Is there a complete gap above band 1 of an oblique lattice with plane group p2?

An atom in the infinite continuum has H = −∇² + V with

V = −1.5 cos x − 1.5 cos(x + y).

The coordinates are the phases bᵢ·r of the cell's reciprocal basis, so ∇² = ∂x² + 0.5∂x∂y + 1.25∂y², with energies in units of ħ²b₁²/2m. Reciprocal vectors G = (h, j) have integer entries, and |G|² = h² + 0.5hj + 1.25j². Bound Δ = min E₂(k) − max E₁(k), over the whole Brillouin zone of the primitive cell. Γ is the point k = 0.

Bounds are rounded outwards (lower ones down, upper ones up), and squared distances are rounded up. Percentages and bounds on Δ come from the printed numbers, unless marked “before rounding” or “by slope”.

Term by term, V ≥ v = −(1.5×1 + 1.5×1) = −3. Treated as separate oscillators (uncertified), the wells give Δ ≈ 1.0.

well at (in units of π) | per primitive cell | V | curvatures κ | quanta √(2κ) | lowest level
(0, 0) | 1 | −3.00 | 0.524, 5.10 | 1.02, 3.19 | −0.90

Symmetry and time reversal leave 1/2 of the zone, a polygon with corners (5/38, −10/19), (−5/38, 10/19), (23/38, −8/19), (15/38, 8/19) and (15/38, −11/19), where |k|² ≤ 35/76. Plane waves up to a cutoff give upper bounds. On the rest H(k) ≥ d(G) = (|G| − |k|max)² − 3. If every d exceeds 0, subtracting Σ V|G⟩⟨G|V/(d) over them (Schur) gives a lower matrix, whose levels below 0 are lower bounds at every k. Where a coarse search puts the edges, the two matrices give:

G² up to | waves | least d | E₁ at (1/2, −1/2) | E₂ at (0, 1/2)
4 | 11 | (√4.25 − 0.679)² − 3 ≈ −1.1 | ≤ −0.964, no lower bound | ≤ −0.279, no lower bound
7 | 23 | (√8.75 − 0.679)² − 3 ≈ 2.2 | [−1.125, −1.076] | [−0.430, −0.409]
17 | 51 | (√18.25 − 0.679)² − 3 ≈ 9.9 | [−1.09036, −1.08997] | [−0.41588, −0.41511]
34.25 | 97 | (√34.75 − 0.679)² − 3 ≈ 24.2 | [−1.090190, −1.090188] | [−0.415626, −0.415624]

With 97 waves, the symmetry points and corners show that Δ ≤ −0.415 + 1.091 = 0.676:

k | levels for V = 0 | E₁ | E₂
Γ | 0, 1 (×2) | [−1.156, −1.155] | [−0.142, −0.141]
(1/2, 0) | 1/4 (×2) | [−1.150, −1.149] | [−0.170, −0.169]
(0, 1/2) | 5/16 (×2) | [−1.095, −1.094] | [−0.416, −0.415]
(1/2, −1/2) | 7/16 (×2) | [−1.091, −1.090] | [−0.412, −0.411]
(5/38, −10/19) | 0.33 (×2) | [−1.094, −1.093] | [−0.414, −0.413]
(23/38, −8/19) | 0.46 (×3) | [−1.095, −1.094] | [−0.398, −0.397]

In between, use that H(k) − |k|² is affine in k. Cut the domain into six cells and freeze the lowest state of each centre. Its energy is at least E₁ and convex in k, so the corners prove E₁ ≤ −0.922:

corners | top Ritz value there
(0, 0), (−5/38, 10/19), (15/38, 8/19) | −1.028, −0.996, −0.967
(5/38, −10/19), (0, 0), (5/19, −1/19) | −0.942, −1.119, −1.108
(5/38, −10/19), (23/38, −8/19), (5/19, −1/19) | −0.970, −1.017, −1.065
(5/38, −10/19), (23/38, −8/19), (15/38, −11/19) | −1.030, −1.016, −1.085
(5/19, −1/19), (0, 0), (15/38, 8/19) | −1.129, −1.083, −0.938
(5/19, −1/19), (23/38, −8/19), (15/38, 8/19) | −1.121, −0.941, −0.922

For E₂, cut the domain afresh, and in each cell add to the lower matrix a large multiple of the projector on the centre's lowest state. That has rank one, so the least eigenvalue μ is still at most E₂. For any point c, μ − |k − c|² is concave in k, so its least value at the corners bounds the whole cell. With rounded entries this gives E₂ ≥ −0.719:

corners | μ there | c | squared distance to c | least difference
(0, 0), (−5/38, 10/19), (15/38, 8/19) | −0.167, −0.501, −0.398 | (0.03, 0.49) | 0.309, 0.025, 0.127 | −0.526
(5/38, −10/19), (0, 0), (5/19, −1/19) | −0.517, −0.174, −0.169 | (5/38, −10/19) | 0, 0.329, 0.329 | −0.517
(5/38, −10/19), (23/38, −8/19), (5/19, −1/19) | −0.435, −0.436, −0.225 | (0.37, −0.47) | 0.068, 0.065, 0.207 | −0.503
(5/38, −10/19), (23/38, −8/19), (15/38, −11/19) | −0.418, −0.399, −0.406 | (0.35, −0.48) | 0.056, 0.078, 0.013 | −0.477
(5/19, −1/19), (0, 0), (15/38, 8/19) | −0.182, −0.145, −0.431 | (0.32, 0.34) | 0.208, 0.302, 0.017 | −0.448
(5/19, −1/19), (23/38, −8/19), (15/38, 8/19) | −0.175, −0.518, −0.494 | (0.5, −0.01) | 0.064, 0.201, 0.221 | −0.719

Conversely, E₁ ≥ −1.0901892 at (1/2, −1/2) and E₂ ≤ −0.4156242 at (0, 1/2), so Δ ≤ 0.6745650. The slack is the distance to that, as a share of its size. Now bisect the worst cell repeatedly, each half keeping its parent's bound if that is better. Here the corner values and distances aren't rounded. For comparison, the last column uses only that √(E + 3) has slope at most 1 in k, with at least as many cells.

cells | max E₁ ≤ | min E₂ ≥ | Δ ≥ | slack | time | Δ ≥, by slope
3 + 3 | −0.678 | −0.931 | −0.253 | 138% | 29 ms | −3.582
6 + 6 | −0.922 | −0.717 | 0.205 | 70% | 72 ms | −1.972
24 + 24 | −1.044 | −0.440 | 0.604 | 10% | 0.3 s | −0.532
100 + 100 | −1.0879 | −0.4163 | 0.6716 | 0.44% | 1.2 s | 0.179
400 + 400 | −1.0901881 | −0.4156252 | 0.6745629 | 0.00031% | 5.4 s | 0.464

So 0.6745629 ≤ Δ ≤ 0.6745650, and the gap is complete. Before rounding, the cutoff's uncertainty in the two levels behind the upper bound makes up 63% of this interval. Discarding the cells whose bounds rule them out puts the maximum within 0.032 of (1/2, −1/2) and the minimum within 0.02 of (0, 1/2), up to symmetry, so the gap is indirect. The oscillator estimate is about 1.5 times the gap.

The same proof at other depths gives:

V scaled by | max E₁ | min E₂ | Δ
0.25 | [0.232, 0.233] | [0.257, 0.259] | [0.024, 0.027]
0.5 | [−0.160, −0.158] | [0.106, 0.107] | [0.264, 0.267]
0.75 | [−0.608, −0.604] | [−0.124, −0.123] | [0.480, 0.485]
1 | [−1.0901892, −1.0901881] | [−0.4156252, −0.4156242] | [0.6745629, 0.6745650]